A waveguide of width 2 with one bulge

x | 0 | 2 | 6 | 9 | 13 | 14 | 20 | 22
ceiling | 2 | 1 | 1 | 4 | 3 | 1 | 1 | 2
floor | 0 | 0 | 0 | 0 | 0 | 0 | 0 | 0

Two hard walls run straight between these heights, and level beyond them. Bound the eigenvalues λₙ of −∇² below the continuum.

Bounds are rounded outwards (lower ones down, upper ones up), and all levels with the potential V are rounded down. Gaps and percentages come from the printed numbers.

The continuum's edge is π²/4 = 2.467401. A cross-section of width w costs at least V = π²/w², so the lowest level of −f″ + Vf is a lower bound. Trial states f(x) times the local transverse ground state instead see W = V + (π²(a² + ab + b²)/3 + (a − b)²/4)/w², where a and b are the floor's and ceiling's slopes. So every level of −f″ + Wf is an upper bound (Born–Huang).

x | w | a, b | Ww²
0 to 2 | 2 to 1 | 0, −1/2 | 13π²/12 + 1/16 = 10.75
2 to 6 | 1 | 0, 0 | π² = 9.870
6 to 9 | 1 to 4 | 0, 1 | 4π²/3 + 1/4 = 13.41
9 to 13 | 4 to 3 | 0, −1/4 | 49π²/48 + 1/64 = 10.09
13 to 14 | 3 to 1 | 0, −2 | 7π²/3 + 1 = 24.03
14 to 20 | 1 | 0, 0 | π² = 9.870
20 to 22 | 1 to 2 | 0, 1/2 | 13π²/12 + 1/16 = 10.75

At the energy edge − κ², the solution that decays on the left starts with f′/f = κ. By Sturm, a level lies lower exactly if f has a node or ends with f′/f < −κ. In unit steps, integrate with each step's least V at κ = 1.3, and with its largest W at κ = 1.1. The integration carries unrounded values.

to x | w there | least V | f′/f | largest W | f′/f
1 | 3/2 | 2.467 | 1.300 | 4.780 | 1.854
2 | 1 | 4.386 | 1.884 | 10.755 | 3.079
3 | 1 | 9.870 | 3.012 | 9.870 | 2.935
4 | 1 | 9.870 | 3.015 | 9.870 | 2.935
5 | 1 | 9.870 | 3.015 | 9.870 | 2.935
6 | 1 | 9.870 | 3.015 | 9.870 | 2.935
7 | 2 | 2.467 | 1.379 | 13.409 | 3.485
8 | 3 | 1.097 | 0.742 | 3.352 | 1.515
9 | 4 | 0.617 | 0.321 | 1.490 | 0.719
10 | 15/4 | 0.617 | 0.113 | 0.718 | 0.029
11 | 7/2 | 0.702 | 0.032 | 0.824 | −0.464
12 | 13/4 | 0.806 | 0.058 | 0.955 | −1.660
13 | 3 | 0.934 | 0.196 | 1.121 | node
14 | 1 | 1.097 | 0.412 | 24.029 | –
15 | 1 | 9.870 | 3.004 | 9.870 | –
16 | 1 | 9.870 | 3.015 | 9.870 | –
17 | 1 | 9.870 | 3.015 | 9.870 | –
18 | 1 | 9.870 | 3.015 | 9.870 | –
19 | 1 | 9.870 | 3.015 | 9.870 | –
20 | 1 | 9.870 | 3.015 | 9.870 | –
21 | 3/2 | 4.386 | 1.919 | 10.755 | –
22 | 2 | 2.467 | 1.338 | 4.780 | –

The first ends above −1.3 with no node, so no level is below 0.7774. The second has a node, so λ₁ ≤ 1.258. These and finer steps give these levels, where with V only the first is a bound:

step | levels with V | with W
1 | 0.8847, 1.447, 2.223 | 1.192, 2.210
1/4 | 0.9495, 1.585, 2.46473 | 1.082, 1.922
1/32 | 0.9724, 1.637 | 1.057, 1.862

Cutting off a lead 1.5 widths down with a Robin wall of coefficient κ leaves a tail that costs at least its threshold minus κ². So λₙ is at least the smaller of that and the cut region's n-th level, which finite elements bound by Lehmann–Goerisch. The same functions, with tails that decay at the rate κ, give upper bounds. Binding is the edge minus the upper bound.

n | κ | lower | upper | binding/edge | gap/binding
1 | 1.197 | 1.03345 | 1.03346 | 58.1% | 0.00070%
2 | 0.8139 | 1.80474 | 1.80475 | 26.9% | 0.0015%

Neumann cuts at x = 0 and 22 leave level 3 at or above 2.767, so exactly two levels lie below the edge. Of the binding energies of the first two, in steps of 1/32, V gives 104% and 125%, and W gives 98% and 91%.